Lower bounds from smaller clusters, for charges (+3, +4, −3, −3) of masses (3, 2, 1, 1)

Four point charges move in continuous three-dimensional space, with H = Σ pᵢ²/2mᵢ + Σᵢ<ⱼ qᵢqⱼ/rᵢⱼ and ħ = 1. Particles 1 to 4 have charges +3, +4, −3, −3 and masses 3, 2, 1, 1. E is the bottom of the spectrum, at zero total momentum, with identical particles symmetric in space. Labels such as 13 name groups of particles. Bound E by splitting H.

Bounds are rounded outwards (lower ones down, upper ones up), with each ν in the sums over pairs rounded down. Gaps, and percentages of them, come from the printed numbers.

If H is split into pieces, E is at least the sum of their ground energies. An attraction −g/r with kinetic energy νk²/2, where the momentum k is conjugate to the separation, has the ground energy −g²/(2ν). An isolated pair has ν = 1/mᵢ + 1/mⱼ:
attracting pairs | g | ν | energy alone
13, 14 | 9 | 4/3 | −30.38
23, 24 | 12 | 1.5 | −48

Drop the repulsions (12, 34) and divide each particle's kinetic energy equally among its attractions. Rounded down, the pairs get ν₁₃ = ν₁₄ = 2/3; ν₂₃ = ν₂₄ = 0.75, so E ≥ −½[2 × 81/(2/3) + 2 × 144/0.75] = −313.50. Better, particle 1 gives 0.5 to 13 and 0.5 to 14; 2 gives 0.5 to 23 and 0.5 to 24; 3 gives 0.44 to 13 and 0.56 to 23; 4 gives 0.44 to 14 and 0.56 to 24. Then ν₁₃ = ν₁₄ = 0.6066; ν₂₃ = ν₂₄ = 0.81, and E ≥ −½[2 × 81/0.6066 + 2 × 144/0.81] ≥ −311.31.

At zero total momentum p₁ can be eliminated, and any combination Σcₙpₙ with cⱼ − cᵢ = 1 (and c₁ = 0) is conjugate to the separation of i and j. A semidefinite program picks
k₁₃ = 0.467p₂ + p₃ + 0.31p₄, ν₁₃ = 0.869
k₁₄ = 0.467p₂ + 0.31p₃ + p₄, ν₁₄ = 0.869
k₂₃ = −0.446p₂ + 0.554p₃ − 0.163p₄, ν₂₃ = 1.138
k₂₄ = −0.446p₂ − 0.163p₃ + 0.554p₄, ν₂₄ = 1.138
To three decimals, Σνk² is 0.832p₂² + 1.332p₃² + 1.332p₄² + 0.666p₂·p₃ + 0.666p₂·p₄ + 0.667p₃·p₄, and twice the kinetic energy is 0.833p₂² + 1.333p₃² + 1.333p₄² + 0.667p₂·p₃ + 0.667p₂·p₄ + 0.667p₃·p₄. Unrounded, the latter minus the former is positive semidefinite. So E ≥ −½[2 × 81/0.869 + 2 × 144/1.138] ≥ −219.75.

A triple can also keep part of a repulsion. Each takes a positive part of the kinetic form, which fixes its three ν (rounded here, with their shares of the isolated values; the rest of each is spent in triples that lack that pair). Its energy is at least inf (hφ)/φ for its Hamiltonian h and any φ > 0 (Barta). Here log φ is a polynomial of 255 terms in compactified distances, and Bernstein expansions verify the infimum. With optimized shares:
134: potential −2.07/r₁₃ − 2.07/r₁₄ + 2.25/r₃₄, with ν₁₃ = 0.2705 (20%), ν₁₄ = 0.2705 (20%), ν₃₄ = 0.0289 (1.4%). Its pair 13 alone would have −7.920, and the triple is above −8.375.
234: potential −6.12/r₂₃ − 6.12/r₂₄ + 6.75/r₃₄, with ν₂₃ = 0.6825 (46%), ν₂₄ = 0.6825 (46%), ν₃₄ = 0.1647 (8.2%). Its pair 23 alone would have −27.44, and the triple is above −28.188.
123 (and likewise 124): potential −6.93/r₁₃ − 5.88/r₂₃ + 6/r₁₂, with ν₁₃ = 0.9871 (74%), ν₂₃ = 0.7918 (53%), ν₁₂ = 0.0730 (8.8%). Its pair 13 alone would have −24.33, and the triple is above −27.517.
So E ≥ −8.375 − 28.188 − 2 × 27.517 ≥ −91.60.

From above, 200 correlated Gaussians give E ≤ −81.77, in ball arithmetic. Relative to that energy:
pieces | E ≥ | gap | seconds
pairs, equal shares | −313.50 | 283% | –
pairs, tuned shares | −311.31 | 281% | –
pairs, mixed momenta | −219.75 | 169% | 0.03
triples | −91.60 | 12% | 72
Thus −91.60 ≤ E ≤ −81.77, from the row for triples. Triples close 93% of the gap that pairs leave.

The rest is uncertified. The triples' own trial energies add up to −91.17, so up to about 4.4% of their gap comes from bounding them, and the rest from the splitting. With the repulsions dropped, the best triples would give about −212. In the Gaussian state the repulsion is 39.8 (12) and 31.1 (34), or 51% of the pairs' gap of 137.98. Each triple's mean in that state exceeds its bound. The last column is the loss, relative to |E|, of the best splitting without that triple and its copies.
triple | mean | excess, over all copies | loss without it
134 | −6.398 | 1.977 | 3.5%
234 | −24.604 | 3.584 | 24%
123 (×2) | −25.388 | 4.258 | 81%

The relaxations' optimal ⟨1/r⟩, beside the Gaussian state's:
pairs | coupling | pairs' optimum | triples' optimum | Gaussians
12 | +12 | dropped | 3.4 | 3.32
13, 14 | −9 | 10.4 | 5.6 | 5.02
23, 24 | −12 | 10.5 | 6.2 | 6.01
34 | +9 | dropped | 2.9 | 3.46